Relaxation of a shock in a biased exclusion process with up to 3 particles a site

A particle hops from a site with a to a neighbour with b at rate u(a)v(b) times 25/26 to the right and 1/26 to the left, where u(1…3) = 1, 2, 2 and v(0…2) = 3, 3, 2. Detailed balance makes minus the generator similar to a symmetric H = Σhᵢ on the infinite chain. Bound Δ, the infimum of its positive spectrum over finite changes to the empty chain, the full chain and the kink that is empty on the left and full on the right.

All bounds are rounded outwards (lower ones down, upper ones up). The percentage width comes from the printed bounds, as does the percentage after “at least”, which is rounded down.

By occupations, minus the generator has these nonzero blocks on one bond:
01 10: [[3,−3], [−75,75]]/26, eigenvalues 0, 3
02 11 20: [[6,−6,0], [−75,78,−3], [0,−150,150]]/26, eigenvalues 0, 3, 6
03 12 21 30: [[3,−3,0,0], [−25,28,−3,0], [0,−75,76,−1], [0,0,−75,75]]/13, characteristic polynomial x(169x³ − 2366x² + 10090x − 12168), eigenvalues 0, 2.04, 5.31, 6.65
13 22 31: [[3,−3,0], [−50,52,−2], [0,−75,75]]/13, characteristic polynomial x(169x² − 1690x + 3981), eigenvalues 0, (65 − 2√61)/13, (65 + 2√61)/13
23 32: [[2,−2], [−50,50]]/13, eigenvalues 0, 4
The largest eigenvalue of any block is at most 67/10. The slowest blocks on two bonds are
001 010 100: [[3,−3,0], [−75,78,−3], [0,−75,75]]/26, eigenvalues 0, 63/26, 93/26
002 011 020 101 110 200: [[6,−6,0,0,0,0], [−75,81,−3,−3,0,0], [0,−150,156,0,−6,0], [0,−75,0,78,−3,0], [0,0,−75,−75,153,−3], [0,0,0,0,−150,150]]/26, eigenvalues 0, 63/26, 93/26, 63/13, 6, …
3 particles: eigenvalues 0, 1.84, 3.19, 4.71, 5.55, …
4 particles: eigenvalues 0, 2.95, 3.54, 4.84, 5.50, …
5 particles: eigenvalues 0, 2.90, 3.97, 4.99, 5.58, …
6 particles: eigenvalues 0, 1.90, 4.11, 5.02, 5.57, …
133 223 232 313 322 331: [[3,−3,0,0,0,0], [−50,54,−2,−2,0,0], [0,−50,52,0,−2,0], [0,−75,0,78,−3,0], [0,0,−50,−50,102,−2], [0,0,0,0,−75,75]]/13, characteristic polynomial x(169x² − 2366x + 7812)(169x³ − 2366x² + 10641x − 15324), eigenvalues 0, 3.15, 4.62, (91 − √469)/13, 6.23, …

Upper bounds. A lone particle or hole has the band w(1 − (5/13)cos k), with w = 3 or 4, so Δ ≤ 24/13. A kink's sector has exactly one zero mode, so by min–max the second level of any truncation is at least Δ. The configurations …0033…, …001233…, …0010233…, …002133…, …0013233… give [[6,−6,0,0,0], [−50,63,−3,−6,−4], [0,−75,88,0,0], [0,−150,0,164,0], [0,−100,0,0,113]]/26, whose lowest level is about 0.00565 and whose second is at most 1.92. A droplet, a few particles in the empty chain or holes in the full one, has no zero mode, so its first level counts. It is taken up to translation, at k = 0. Keeping more and more configurations:
sector of | configurations kept | Δ ≤ | seconds, including any abandoned larger truncations
…0033… | 5, 22, 198 | 1.92, 1.698, 1.67971 | 0.7
…00133… | 7, 27, 232 | 2.65, 2.15, 1.94 | 0.7
…00233… | 7, 27, 232 | 2.70, 2.14, 1.93 | 0.6
…00200… | 3, 5, 9, 15, 31 | 4.01, 3.81, 3.73, 3.71, 3.70 | 0.04
…00300… | 6, 15, 45, 120, 496 | 5.34, 5.27, 5.26, 5.26, 5.26 | 1
…003100… | 10, 31, 122, 441 | 5.74, 5.60, 5.60, 5.60 | 1
…33133… | 3, 5, 9, 15, 31 | 4.66, 4.58, 4.57, 4.57, 4.57 | 0.06
…33033… | 6, 15, 45, 120, 496 | 5.47, 5.45, 5.45, 5.45, 5.45 | 1
…330233… | 10, 31, 122, 441 | 5.66, 5.64, 5.64, 5.64 | 1

Lower bounds. Let εₘ be the least nonzero level of m consecutive terms with open ends. Terms more than 1 apart commute, so their products are ≥ 0, and ‖h‖ ≤ 6.7. Squaring the block and adding its translates, as Knabe did, then gives Δ ≥ (mεₘ − 6.7)/(m − 1). Gosset and Mozgunov's weights j(m + 1 − j) on the terms give (35/32)(ε₅ − 67/70) at m = 5. More flexibly, a semidefinite program makes Σᵢⱼhᵢhⱼ/(m − |i − j|) − γΣhᵢ/m + Y⊗1 − 1⊗Y ≥ 0 on the block, where Y acts on the excited states of m − 1 terms, within each class of strings that they connect. Over all translates Y cancels and only distant products are missing, so H² ≥ γH and Δ ≥ γ.
m | largest matrix | εₘ ≥ | particles in it | Knabe | Gosset–Mozgunov | unknowns in Y | γ | seconds
2 | 12 | 1.844 | 3 | none | none | 14 | 1.6703 | 0.06
3 | 44 | 1.741 | 6 | none | none | 258 | 1.67917 | 0.2
4 | 155 | 1.706 | 6 | 0.0413 | 0.435 | 3918 | 1.67948 | 15
5 | 580 | 1.695 | 9 | 0.443 | 0.807 | – | not run | 1

What mattered at m = 3. Each version of that inequality is limited by a worst block state (uncertified), whose products at distance 0, 1, … add up to about the best γ, in units of its energy. With Y = 0 it has 16, 76, 8% of its energy on successive terms, whereas Y forces equal shares.
version | % of its energy in the leading parts of h, by particles n on the bond | products by distance | γ
Y = 0 | n = 3: 76, n = 1: 15, n = 5: 7, n = 2: 1, the rest: 1 | 2.341, −0.873, 0.002 | 1.47
no products beyond distance 1 | n = 3: 70, n = 1: 23, n = 5: 6, n = 2: 1, the rest: <1 | 2.384, −0.711 | 1.6733
full | n = 3: 70, n = 1: 23, n = 5: 6, n = 2: 1, the rest: <1 | 2.382, −0.704, 0.002 | 1.67917

So 1.67948 ≤ Δ ≤ 1.67971, a width of 0.014% of the upper bound. The sector of …0033… therefore has a level at least 9.0% below the lone particle's and hole's bands.